⁴³Sc in the f7/2–p3/2–p1/2–f5/2 shell model with a surface delta force, spin 11/2

⁴³Sc is modelled as one proton and two neutrons outside an inert ⁴⁰Ca core, in the finite basis of the orbits 0f7/2, 1p3/2, 1p1/2 and 0f5/2 at ε = 0, 2.1, 4 and 6.5 MeV. They interact only through the surface delta force −4πA δ(Ω₁₂), with all radial integrals set to 1 and A = 0.5 MeV for pairs of isospin 0 and 0.4 MeV for isospin 1. Bound E, the lowest of the 52 levels with spin I = 11/2.

Bounds are rounded outwards (lower ones down, upper ones up). Gaps come from the printed numbers, and each set of other percentages is rounded to sum to 100%, counting any unlisted rest.

Some diagonal elements of the interaction V, in MeV:
f7/2–f7/2, J = 0…7: −1.60, −1.05, −0.38, −0.49, −0.19, −0.47, −0.09, −0.82
f7/2–p3/2, J = 2…5: −0.69, −0.76, −0.06, −1.33 (T = 0) and −0.82, 0, −0.25, 0 (T = 1)
p3/2–p3/2, J = 0…3: −0.80, −0.60, −0.16, −0.60
Between J = 0 pairs in f7/2, p3/2, p1/2, f5/2, V ≈ [−1.60, −1.13, −0.80, −1.39; −1.13, −0.80, −0.57, −0.98; −0.80, −0.57, −0.40, −0.69; −1.39, −0.98, −0.69, −1.20].

Average over all determinants of protons (f7/2)¹, neutrons (f7/2)². Pair counts times means of the unrounded V, isospin 0 then 1, are (9/8)·(−0.667) + 1.875·(−0.229) for f7/2–f7/2. With Σε = 0, this centroid, taken without regard to spin, is −1.18.

H is the sum over 3 pairs of V + (ε₁ + ε₂)/2, whose lowest eigenvalues, with their (J, T), are at least −2.810 (1, 0), −2.528 (0, 1), −1.880 (3, 0) and −1.229 (5, 0). So E ≥ 3·(−2.810) ≥ −8.43.

Minimizing ⟨H⟩ over two-body density matrices that obey necessary conditions gives a lower bound. Coupled to good angular momentum, the matrix has 195 entries, with ⟨I²⟩ = 143/4 (which fixes the spin only on average) and ⟨T²⟩ ≥ 3/4. D, Q and G require ⟨O†O⟩ ≥ 0 for O = aa, a†a† and a†a, and T1 and T2 require ⟨O†O + OO†⟩ ≥ 0 for a†a†a† and a†a†a, in blocks labelled by the rank and isospin of O. Where a row's optimum clearly violates a block not yet imposed, one is named.
conditions | blocks, largest size | E ≥ | gap | violated eigenvalue | time
D | 14, 8 | −5.21 | 50% | G(1, 0): −0.028 | 80 ms
DQ | 28, 8 | −5.21 | 50% | G(1, 0): −0.028 | 0.2 s
DG | 30, 13 | −4.65 | 39% | T2(7/2, 1/2): −0.061 | 0.3 s
DQG | 44, 13 | −4.65 | 39% | T2(7/2, 1/2): −0.061 | 0.3 s
+T1 | 63, 61 | −4.65 | 39% | T2(7/2, 1/2): −0.061 | 2 s
+T2 | 84, 183 | −4.39 | 33% | – | 51 s
From above, diagonalization (107 states, 30 ms) gives −2.72. So −4.39 ≤ E ≤ −2.72 MeV, with the lower bound from the +T2 row, whose own certificate isn't printed. Gaps to that upper bound are shares of 5.00 MeV, the depth of V's lowest eigenvalue.

In the trial state, the DQG certificate's squares make up its gap of 1.93 MeV (G 59%, D 41%). Of its 16 G blocks, these matter most. Listed, from unrounded values, are the lowest eigenvalue at the DQ optimum, the MeV lost if the block is dropped, its squares' value in the trial state, and the main transitions in its leading square.
block | eigenvalue | loss | value | transitions
(2, 0) | −0.02 | 0.0097 | 0.34 | 36% f5/2→p3/2, 23% f5/2→p1/2, 9% p1/2→f5/2
(1, 0) | −0.03 | 0.0068 | 0.20 | 52% f5/2→f5/2, 28% f5/2→f7/2, 8% p1/2→p3/2

The orbits' occupations (uncertified), and the number of pairs in the fullest J = 0 isotriplet:
optimum | f7/2 | p3/2 | p1/2 | f5/2 | pairs
DQ | 2.61 | 0.24 | 0.06 | 0.09 | 1.50
DQG | 2.68 | 0.21 | 0.05 | 0.06 | 1.32
+T1 | 2.68 | 0.21 | 0.05 | 0.06 | 1.32
+T2 | 2.61 | 0.25 | 0.06 | 0.07 | 1.00
diagonalization | 2.48 | 0.42 | 0.06 | 0.04 | 0

With ⟨H⟩ ≤ −2.72 added, the last rung proves that the lowest state has, on average, 1.66 to 3.00 nucleons in f7/2, 0.00 to 1.16 in p3/2, 0.00 to 0.56 in p1/2 and 0.00 to 0.54 in f5/2.